Weighted clusters for the spin-1/2 XXZ model on an eight-coordinated hexagonal net, J = (1, 0.5), Δ = 2

Spins 1/2 sit on an infinite eight-coordinated hexagonal net. Its 3D cell has six sites (A1 to A6), and A2(0,0,1) is A2 shifted by (0,0,1) cells. Each cell's 24 bonds form two symmetry classes:
class 1, J₁ = 1: A1–A2, A1–A2(0,0,1), A1–A2(1,1,0), A1–A2(1,1,1), A3–A4, A3–A4(1,0,0), A3–A4(0,0,−1), A3–A4(1,0,−1), A5–A6, A5–A6(0,−1,0), A5–A6(0,0,1), A5–A6(0,−1,1) (making sheets)
class 2, J₂ = 0.5: A1–A4, A1–A4(1,2,0), A1–A5, A1–A5(−1,1,0), A2–A3, A2–A3(−1,1,0), A2–A6, A2–A6(−2,−1,0), A3–A6, A3–A6(−1,−2,0), A4–A5, A4–A5(−2,−1,0) (making sheets)
H = Σ J (SˣᵢSˣⱼ + SʸᵢSʸⱼ + Δ SᶻᵢSᶻⱼ) counts each bond once, with Δ = 2 and ħ = 1. Bound the ground-state energy per site, e.

Bounds are rounded outwards (lower ones down, upper ones up). Unless stated otherwise, gaps and percentages come from the printed numbers.

Let t₁, t₂ be the means of ⟨SˣSˣ + SʸSʸ⟩ over each class and z₁, z₂ those of ⟨SᶻSᶻ⟩ over each class. Then e = 2t₁ + t₂ + 4z₁ + 2z₂. One bond splits by its total Sᶻ, with levels −1, 0, 0.5 in class 1; −0.5, 0, 0.25 in class 2. Term by term, e ≥ −2 × 1 − 2 × 0.5 = −3.0000.

Any state bounds e from above. These repeat a unit along the given cell vectors, perhaps with commuting or disjoint gates on top, so that interval arithmetic can evaluate them on the infinite lattice.
optimized unit | repeated by | e ≤
six unentangled spins | (1,0,0) (0,1,0) (0,0,1) | −1.1666
six spins with 24 commuting gates exp(−iθSᶻSᶻ), one a bond, in local axes | (1,0,0) (0,1,0) (0,0,1) | −1.2439
one 16-site and one 8-site cluster | (2,2,0) (1,0,1) (0,1,1) | −1.2117
one 16-site and one 8-site cluster joined by five 4-site and two 2-site gates | (2,2,0) (1,0,1) (0,1,1) | −1.2375

For Anderson's cluster bound, spread one cell's total couplings, 12 for t₁, 6 for t₂, 24 for z₁ and 12 for z₂, over the matching terms in a cluster, to make an operator W. Averaged over its symmetry copies, ⟨W⟩ = 6e in the ground state, so e ≥ λ/6 for its lowest eigenvalue λ. The weights can be tuned, and other terms added with weights that cancel over equivalent places, since neither changes that average. These are six of 50 clusters tried with tuned weights, each the best trade-off of bound and simplicity in its size range, except V, picked as a weaker contrast:
I, a class-2 bond with three of its 13 neighbours: A1, A4, A5, A3(−1,0,0), A3(−1,0,1)
II, a class-2 bond with five of its 13 neighbours: A1, A4, A5, A2, A2(0,0,1), A3, A3(0,0,1)
III, A1 with its eight neighbours: A1, A4, A4(1,2,0), A5, A5(−1,1,0), A2, A2(0,0,1), A2(1,1,0), A2(1,1,1)
IV, A1 with its eight neighbours and two further sites: A1, A4, A4(1,2,0), A5, A5(−1,1,0), A2, A2(0,0,1), A2(1,1,0), A2(1,1,1), A1(0,0,1), A1(0,0,−1)
V, a class-2 triangle with six of its 18 neighbours and three further sites: A1, A4, A5, A2, A3, A6, A2(0,0,1), A3(0,0,1), A6(0,0,1), A4(1,0,0), A5(0,1,0), A1(−1,−1,0)
VI, A1 with its eight neighbours and four further sites: A1, A4, A4(1,2,0), A5, A5(−1,1,0), A2, A2(0,0,1), A2(1,1,0), A2(1,1,1), A1(1,1,0), A1(−1,−1,0), A1(0,0,1), A1(0,0,−1)

The table has certified lower bounds on e, with the number of free weights in brackets. The gap is from a row's best bound to the best trial state's energy, relative to that energy's magnitude, 1.2439.
cluster | sites | bonds by class | equal weights | tuned weights | added pair terms | added four-site terms | gap | seconds
I | 5 | 2+3 | −1.6994 | −1.5300 (4) | none free | none free | 23% | <0.1
II | 7 | 4+5 | −1.6475 | −1.5139 (8) | −1.5099 (14) | −1.5043 (51) | 21% | 0.4
III | 9 | 4+6 | −1.4848 | −1.3297 (4) | none free | none free | 6.9% | 0.5
IV | 11 | 8+6 | −1.5264 | −1.3103 (6) | −1.2894 (10) | not run | 3.7% | 1
V | 12 | 12+9 | −1.4943 | −1.4887 (4) | none free | not run | 20% | 0.8
VI | 13 | 12+6 | −1.4800 | −1.2950 (8) | −1.2814 (16) | not run | 3.0% | 4
On VI, tuned weights close 78% of the gap from −1.4800 and added pair terms 5.8%. The 11 sites of IV beat the 12 of V by 0.1993.

Number the sites of VI from 1 to 13. Each row's terms share its weight evenly.
for | terms | equal weight | mean in a ground state of that W | tuned weight
t₁ | 1–6, 1–7, 1–8, 1–9 | 4 | −0.117 | 8.27
t₁ | 6–11, 7–11, 8–10, 9–10 | 4 | −0.166 | 1.86
t₁ | 6–13, 7–12, 8–13, 9–12 | 4 | −0.166 | 1.87
t₂ | 1–2, 1–3 | 2 | 0.000 | 2.82
t₂ | 1–4, 1–5 | 2 | 0.000 | 2.82
t₂ | 2–4, 3–5 | 2 | −0.500 | 0.36
z₁ | 1–6, 1–7, 1–8, 1–9 | 8 | −0.204 | 23.09
z₁ | 6–11, 7–11, 8–10, 9–10 | 8 | −0.215 | 0.46
z₁ | 6–13, 7–12, 8–13, 9–12 | 8 | −0.215 | 0.45
z₂ | 1–2, 1–3 | 4 | 0.000 | 4.12
z₂ | 1–4, 1–5 | 4 | 0.000 | 4.12
z₂ | 2–4, 3–5 | 4 | −0.250 | 3.76
Equal weights let z₂ be −0.250 on 2–4 but 0.000 on the equivalent 1–4. Tuning gives these two terms the weights 1.9 and 2.1, and both means become −0.078 in a mixture of the tuned W's lowest states. For total Sᶻ = 1/2, 3/2, 5/2, 7/2, 9/2, W's lowest levels are −7.7729, −7.7668, −7.6680, −7.5276, −7.3453, and no other sector goes below the least of them. With these rounded weights, interval Cholesky factorization proves W ≥ −7.7729, so e ≥ −1.2955. The table's −1.2950 comes from a separate certificate, with the weights tuned to seven decimals.

That optimum still tells apart operators that the lattice makes equivalent. Added terms equalize the sets (a), (b) and (c) in turn, each the best of up to four tried, using three of the eight further free weights.
set | added terms | mean just before its turn | weight
(a) | Sᶻ₁Sᶻ₁₀, Sᶻ₁Sᶻ₁₁ | 0.196 | −5.87
(a) | Sᶻ₆Sᶻ₈, Sᶻ₇Sᶻ₉ | 0.214 | 5.87
(b) | Sᶻ₁Sᶻ₁₂, Sᶻ₁Sᶻ₁₃ | 0.199 | −2.77
(b) | Sᶻ₆Sᶻ₇, Sᶻ₈Sᶻ₉ | 0.205 | 2.77
(c) | SˣSˣ + SʸSʸ on 1–10, 1–11 | 0.041 | −2.92
(c) | SˣSˣ + SʸSʸ on 6–8, 7–9 | 0.045 | 2.92
The twelve earlier weights are now 9.85, 0.92, 1.23, 2.83, 2.83, 0.34, 29.19, −3.27, −1.92, 4.13, 4.13, 3.74. With this rounding, W ≥ −7.6971, so e ≥ −1.2829, a gain of 0.0126. With unrounded weights, the three steps bring 79%, 13% and 8% of the gain. The table's −1.2814 comes from a separate certificate, with all 16 free weights tuned to seven decimals.

The best lower bound is the table's entry for VI with added pair terms, whose certificate isn't printed. So −1.2814 ≤ e ≤ −1.2439, which is 0.0773 to 0.1148 below the unentangled state's −1.1666.
uncertified mean | optimum of cluster VI | best trial state | difference × coefficient in e
t₁ | −0.1090 | −0.0655 | 0.0870
t₂ | −0.0492 | −0.0165 | 0.0327
z₁ | −0.2145 | −0.2343 | −0.0792
z₂ | −0.0779 | −0.0797 | −0.0036
The last column adds up to 0.0369, which differs from cluster VI's gap of 0.0375 owing to rounding.

Retuning cluster IV, without added terms, at other values of Δ gives these bounds, beside its uncertified means:
Δ | e ≥ | t₁ | t₂ | z₁ | z₂
0.5 | −0.7765 | −0.29 | −0.12 | −0.06 | −0.02
1 | −0.8750 | −0.24 | −0.10 | −0.12 | −0.05
1.5 | −1.0683 | −0.16 | −0.07 | −0.19 | −0.07
2.5 | −1.5727 | −0.09 | −0.04 | −0.23 | −0.08
3 | −1.8451 | −0.08 | −0.04 | −0.24 | −0.08
4 | −2.4046 | −0.06 | −0.03 | −0.24 | −0.08
Used as a trial state at another Δ, the original ground state has energy e + (2z₁ + z₂)(Δ − 2), which can't be below that row's bound. Since e ≤ −1.2439, Δ = 4 gives 2z₁ + z₂ ≥ (−2.4046 + 1.2439)/2 ≥ −0.581 and Δ = 1 gives 2z₁ + z₂ ≤ (−0.8750 + 1.2439)/(−1) ≤ −0.368.